Weighted clusters for the spin-1/2 Heisenberg model on the frustrated bilayer square-octagon lattice, J = (0.6, 1, 0.8, −1, 0.5)

Spins 1/2 sit on the infinite frustrated bilayer square-octagon lattice. Its 2D cell has eight sites (A1 to A8), and A5(0,−1) is A5 shifted by (0,−1) cells. Each cell's 28 bonds form five symmetry classes:
class 1, J₁ = 0.6: A1–A2, A1–A8, A2–A5, A3–A4, A3–A7, A4–A6, A5–A8, A6–A7 (in a layer, making squares)
class 2, J₂ = 1: A1–A5(0,−1), A2–A8(−1,0), A3–A6(−1,0), A4–A7(0,1) (in a layer, making dimers)
class 3, J₃ = 0.8: A1–A7, A2–A3, A4–A5, A6–A8 (rungs, making dimers)
class 4, J₄ = −1: A1–A3, A1–A6, A2–A4, A2–A7, A3–A5, A4–A8, A5–A6, A7–A8 (diagonals between the layers, making squares)
class 5, J₅ = 0.5: A1–A4(0,−1), A2–A6(−1,0), A3–A8(−1,0), A5–A7(0,1) (diagonals between the layers, making dimers)
H = Σ J Sᵢ·Sⱼ counts each bond once, with ħ = 1. Bound the ground-state energy per site, e.

Bounds are rounded outwards (lower ones down, upper ones up). Gaps and percentages come from the printed numbers.

Let c₁, c₂, c₃, c₄, c₅ be the means of ⟨S·S⟩ over each class. Then e = 0.6 c₁ + 0.5 c₂ + 0.4 c₃ − c₄ + 0.25 c₅. Adding angular momenta shows −c₄ ≥ −1/4 on a bond, 2c₁ + c₂ ≥ −5/4 on a three-arm star (A1, A2, A8, A5(0,−1)), 2c₁ + c₂ + c₃ ≥ −3/2 on a four-arm star (A1, A2, A7, A8, A5(0,−1)), 2c₁ + c₂ + c₅ ≥ −3/2 on a four-arm star (A1, A2, A8, A4(0,−1), A5(0,−1)) and c₂ + c₃ + c₅ ≥ −3/4 on a triangle (A1, A7, A4(0,−1)). Multiplying by 1, 0.05, 0.2, 0.05 and 0.2 and summing gives e ≥ −0.8375.

Any state bounds e from above. These repeat a unit along the given cell vectors, perhaps with commuting or disjoint gates on top, so that interval arithmetic can evaluate them on the infinite lattice.
optimized unit | repeated by | e ≤
16 unentangled spins | (1,1) (1,−1) | −0.5625 + 10⁻⁶
16 spins with 56 commuting gates exp(−iθSᶻSᶻ), one a bond, in local axes | (1,1) (1,−1) | −0.6479
one 16-site cluster | (1,1) (1,−1) | −0.6408
one 16-site cluster joined by two 4-site gates | (1,1) (1,−1) | −0.6637

For Anderson's cluster bound, spread one cell's total couplings, 4.8 for c₁, 4 for c₂, 3.2 for c₃, −8 for c₄ and 2 for c₅, over the matching terms in a cluster, to make an operator W. Averaged over its symmetry copies, ⟨W⟩ = 8e in the ground state, so e ≥ λ/8 for its lowest eigenvalue λ. The weights can be tuned, and other terms added with weights that cancel over equivalent places, since neither changes that average. These are six of 50 clusters tried with tuned weights, each the best trade-off of bound and simplicity in its size range, except V, picked as a weaker contrast:
I, A1 with five of its seven neighbours: A1, A5(0,−1), A7, A4(0,−1), A2, A8
II, a class-4 bond with six of its ten neighbours: A1, A3, A2, A7, A4, A8, A5(0,−1), A6(−1,0)
III, a class-4 bond with eight of its ten neighbours: A1, A3, A2, A7, A4(0,−1), A8(−1,0), A5(0,−1), A6(−1,0), A4, A8
IV, a class-4 square with eight of its twelve neighbours: A1, A3, A5, A6, A2, A4, A7, A8, A1(0,1), A3(1,0), A5(0,−1), A6(−1,0)
V, a class-1 square with eight of its twelve neighbours: A1, A2, A5, A8, A3, A4, A6, A7, A1(0,1), A2(1,0), A5(0,−1), A8(−1,0)
VI, a class-1 square with its twelve neighbours: A1, A2, A5, A8, A3, A4, A6, A7, A1(0,1), A2(1,0), A5(0,−1), A8(−1,0), A3(1,0), A4(0,−1), A6(−1,0), A7(0,1)

The table has certified lower bounds on e, with the number of free weights in brackets. The gap is from a row's best bound to the best trial state's energy, relative to that energy's magnitude, 0.6637.
cluster | sites | bonds by class | equal weights | tuned weights | added pair terms | added four-site terms | gap | seconds
I | 6 | 2+2+2+2+2 | −0.7776 | −0.7547 (3) | none free | none free | 14% | 0.1
II | 8 | 4+2+2+5+2 | −0.7375 | −0.7155 (4) | −0.7153 (5) | −0.7150 (23) | 7.7% | 0.3
III | 10 | 4+4+4+5+4 | −0.7495 | −0.7136 (7) | −0.7131 (12) | −0.7127 (106) | 7.4% | 2
IV | 12 | 8+4+4+8+4 | −0.7162 | −0.7031 (1) | −0.7015 (2) | −0.7014 (14) | 5.7% | 0.8
V | 12 | 8+4+4+8+4 | −0.7469 | −0.7248 (1) | −0.7196 (2) | −0.7187 (14) | 8.3% | 0.9
VI | 16 | 8+8+8+8+8 | −0.7357 | −0.6995 (1) | none free | not run | 5.4% | 8
On VI, tuned weights close 50% of the gap from −0.7357 and added pair terms none. The 10 sites of III beat the 12 of V by 0.006.

Number the sites of IV from 1 to 12. Each row's terms share its weight evenly.
for | terms | equal weight | mean in a ground state of that W | tuned weight
c₁ | 1–5, 1–8, 2–6, 2–7, 3–5, 3–8, 4–6, 4–7 | 4.8 | −0.319 | 4.8
c₂ | 1–11, 2–12, 3–9, 4–10 | 4 | −0.424 | 4
c₃ | 1–7, 2–5, 3–6, 4–8 | 3.2 | −0.357 | 3.2
c₄ | 1–2, 1–4, 2–3, 3–4 | −4 | 0.212 | −9.1
c₄ | 5–6, 5–7, 6–8, 7–8 | −4 | 0.245 | 1.1
c₅ | 5–12, 6–9, 7–11, 8–10 | 2 | 0.235 | 2
Equal weights let c₄ be 0.212 on 1–2 but 0.245 on the equivalent 5–6. Tuning gives these two terms the weights −2.3 and 0.28, and both means become 0.231 in a mixture of the tuned W's lowest states. For total Sᶻ = 0, 1, 2, 3, 4, W's lowest levels are −5.6246, −5.6246, −5.6243, −4.4538, −2.9032, and no other sector goes below the least of them. With these rounded weights, interval Cholesky factorization proves W ≥ −5.6247, so e ≥ −0.7031.

That optimum still tells apart operators that the lattice makes equivalent. Added terms equalize the set below.
added terms | mean beforehand | weight
S·S on 1–3, 2–4 | 0.222 | −0.79
S·S on 5–8, 6–7 | 0.239 | 0.79
The six earlier weights are now 4.8, 4, 3.2, −9.09, 1.09, 2. With this rounding, W ≥ −5.6120, so e ≥ −0.7015, a gain of 0.0016.

The best lower bound is the table's entry for VI with tuned weights, whose certificate isn't printed. So −0.6995 ≤ e ≤ −0.6637, which is 0.1012 to 0.1370 below the unentangled state's −0.5625. Diagonalizing 16 sites with periods (1,1) (1,−1) gives an uncertified −0.6991.
uncertified mean | optimum of cluster VI | best trial state | difference × coefficient in e
c₁ | −0.3343 | −0.3211 | 0.0079
c₂ | −0.3469 | −0.2962 | 0.0254
c₃ | −0.3725 | −0.3714 | 0.0004
c₄ | 0.2344 | 0.2276 | 0.0068
c₅ | 0.2319 | 0.2126 | −0.0048
The last column adds up to 0.0357, which differs from cluster VI's gap of 0.0358 owing to rounding.

Retuning cluster IV, without added terms, at other values of J₄ gives these bounds, beside some of its uncertified means:
J₄ | e ≥ | c₄
−1.75 | −0.8805 | 0.24
−1.5 | −0.8207 | 0.24
−1.25 | −0.7614 | 0.24
−0.75 | −0.6460 | 0.22
−0.5 | −0.5911 | 0.21
0 | −0.4989 | 0.12
Used as a trial state at another J₄, the original ground state has energy e + (c₄)(J₄ + 1), which can't be below that row's bound. Since e ≤ −0.6637, J₄ = 0 gives c₄ ≥ (−0.4989 + 0.6637)/1 ≥ 0.164.